When does a Dirac level dive? Critical couplings of a uniform ball of charge

In the continuum in three dimensions (ħ = c = 1, unit mass), the radial Dirac equations are G′ + κG/r = (1 + E − V)F and F′ − κF/r = (1 − E + V)G. Here V = −ζf, with f = (3 − r²/16)/8 for r < 4 and 1/r beyond. For κ = −1, 1 and −2, bound the ζ at which the lowest level reaches the lower continuum, E = −1. Errors are relative to that ζ.

Bounds are rounded outwards (lower ones down, upper ones up). Errors come from the printed numbers.

At E = −1, eliminating F leaves the form ∫[(G′ + κG/r)²/(ζf) + (2 − ζf)G²] dr, which is positive until the level dives. Completing the square with any y(r) gives ζ ≥ inf L, where L = (2 + y′ − 2κy/r)/((1 + y²)f). Setting the form to zero for a trial G, with averages in G², gives ζ ≤ (1 + √(1 + PK))/P, with P = ⟨f⟩ and K = ⟨(G′/G + κ/r)²/f⟩. From a simple start, and with coefficients from convex optimization, each step adds the term that does best and can be rounded and proved in interval arithmetic, with near ties going to the shorter formula. A few of the others, picked by rank, are compared with it, using unrounded and uncertified optima. The tables give L at a few radii, the lower bound's error, and the time to round and prove it. Errors are measured from the middle of a validated node count's interval.

Take κ = −1.
1. With y = 0.3, L = (2 + 0.6/r)/(1.09f) ≥ 6.12, tightest at r ≈ 1.8.
2. Adding r/√(25 + r²) removes 76% of the error. That gain would be 99% as large with ln(1 + 0.2r) and 40% with 1/(1 + r). The constant drops out. With y = 0.8r/√(25 + r²), y′ + 2y/r = 0.8(75 + 2r²)/(25 + r²)^(3/2) and L ≥ 6.48, tightest at r ≈ 2.0.
3. Adding r/(25 + r²) removes 79% of the error. That gain would be 59% as large with r/√(4 + r²) and 2.4% with r/(0.1 + r). With y = 2.2r/√(25 + r²) − 7.14r/(25 + r²), y′ + 2y/r = 2.2(75 + 2r²)/(25 + r²)^(3/2) − 7.14(75 + r²)/(25 + r²)² and L ≥ 6.568, tightest at r ≈ 0 and 2.5.
4. Adding r/√(4 + r²) removes 60% of the error. That gain would be 98% as large with r/(4 + r²) and 51% with 1/(5 + r). With y = 2.68r/√(25 + r²) − 10.7r/(25 + r²) + 0.099r/√(4 + r²), y′ + 2y/r = 2.68(75 + 2r²)/(25 + r²)^(3/2) − 10.7(75 + r²)/(25 + r²)² + 0.198(6 + r²)/(4 + r²)^(3/2) and L ≥ 6.582, tightest at r ≈ 1.2 and 2.7.
A node count gives 6.59115 < ζ < 6.59116.
step | L(0.4) | L(1) | L(1.8) | L(2.7) | L(4) | error | time
1 | 8.59 | 6.50 | 6.12 | 6.41 | 7.89 | 7.1% | 10 ms
2 | 6.60 | 6.55 | 6.49 | 6.57 | 7.44 | 1.7% | 40 ms
3 | 6.571 | 6.579 | 6.578 | 6.573 | 6.880 | 0.35% | 60 ms
4 | 6.5900 | 6.5824 | 6.5857 | 6.5828 | 6.756 | 0.14% | 0.2 s
G = r e^(−0.78r) has P ≈ 0.337752 and K = ⟨0.78²/f⟩ ≈ 1.83882, so ζ ≤ 6.74 (2.3%). G = r e^(−0.18r²) has P ≈ 0.342490 and K = ⟨(0.36r)²/f⟩ ≈ 1.70362, so ζ ≤ 6.5940 (0.043%).

Take κ = 1.
1. With y = −0.3, L = (2 + 0.6/r)/(1.09f) ≥ 6.12, tightest at r ≈ 1.8.
2. Adding ln(1 + 5r) removes 90% of the error. That gain would be 99.8% as large with 1/√r. With y = −2.3 + 0.86 ln(1 + 5r), y′ − 2y/r = 4.6/r + 4.3/(1 + 5r) − 1.72 ln(1 + 5r)/r and L ≥ 7.2, tightest at r ≈ 1.4 and 3.0.
3. Adding r e^(−5r) removes 55% of the error. That gain would be 99% as large with r/√(0.04 + r²). With y = −2.43 + 0.905 ln(1 + 5r) − 16r e^(−5r), y′ − 2y/r = 4.86/r + 4.525/(1 + 5r) − 1.81 ln(1 + 5r)/r + (16 + 80r)e^(−5r) and L ≥ 7.265, tightest at r ≈ 0.45, 1.6 and 3.2.
A node count gives 7.31786 < ζ < 7.31787.
step | L(0.5) | L(1.3) | L(2.1) | L(3.1) | L(4) | error | time
1 | 7.87 | 6.24 | 6.16 | 6.71 | 7.89 | 16% | 10 ms
2 | 8.72 | 7.21 | 7.24 | 7.21 | 7.43 | 1.6% | 50 ms
3 | 7.281 | 7.303 | 7.302 | 7.269 | 7.426 | 0.72% | 0.1 s
G = r² e^(−r) has P ≈ 0.318596 and K = ⟨(3/r − 1)²/f⟩ ≈ 2.76726, so ζ ≤ 7.45 (1.8%). G = r² e^(−0.2r²) has P ≈ 0.326290 and K = ⟨(3/r − 0.4r)²/f⟩ ≈ 2.85586, so ζ ≤ 7.3245 (0.091%).

Take κ = −2.
1. With y = 0.4, L = (2 + 1.6/r)/(1.16f) ≥ 6.96, tightest at r ≈ 2.3.
2. Adding r/√(100 + r²) removes 79% of the error. That gain would be 95% as large with r e^(−r). The constant drops out. With y = 1.7r/√(100 + r²), y′ + 4y/r = 6.8(125 + r²)/(100 + r²)^(3/2) and L ≥ 7.37, tightest at r ≈ 2.5.
3. Adding r/(25 + r²) removes 69% of the error. That gain would be 95% as large with r/√(25 + r²). With y = 2.6r/√(100 + r²) − 2.54r/(25 + r²), y′ + 4y/r = 10.4(125 + r²)/(100 + r²)^(3/2) − 2.54(125 + 3r²)/(25 + r²)² and L ≥ 7.443, tightest at r ≈ 0 and 2.7.
A node count gives 7.47625 < ζ < 7.47626.
step | L(0.8) | L(1.5) | L(2.3) | L(3.2) | L(5) | error | time
1 | 9.32 | 7.40 | 6.96 | 7.31 | 10.00 | 6.9% | 10 ms
2 | 7.55 | 7.46 | 7.38 | 7.47 | 8.65 | 1.4% | 50 ms
3 | 7.456 | 7.465 | 7.451 | 7.464 | 7.977 | 0.44% | 0.1 s
G = r² e^(−r) has P ≈ 0.318596 and K = ⟨1²/f⟩ ≈ 3.22855, so ζ ≤ 7.61 (1.8%). G = r² e^(−0.21r²) has P ≈ 0.328580 and K = ⟨(0.42r)²/f⟩ ≈ 3.43043, so ζ ≤ 7.4822 (0.080%).

The local and trial bounds alone prove that κ = −1 dives before κ = 1, and prove that κ = 1 dives before κ = −2.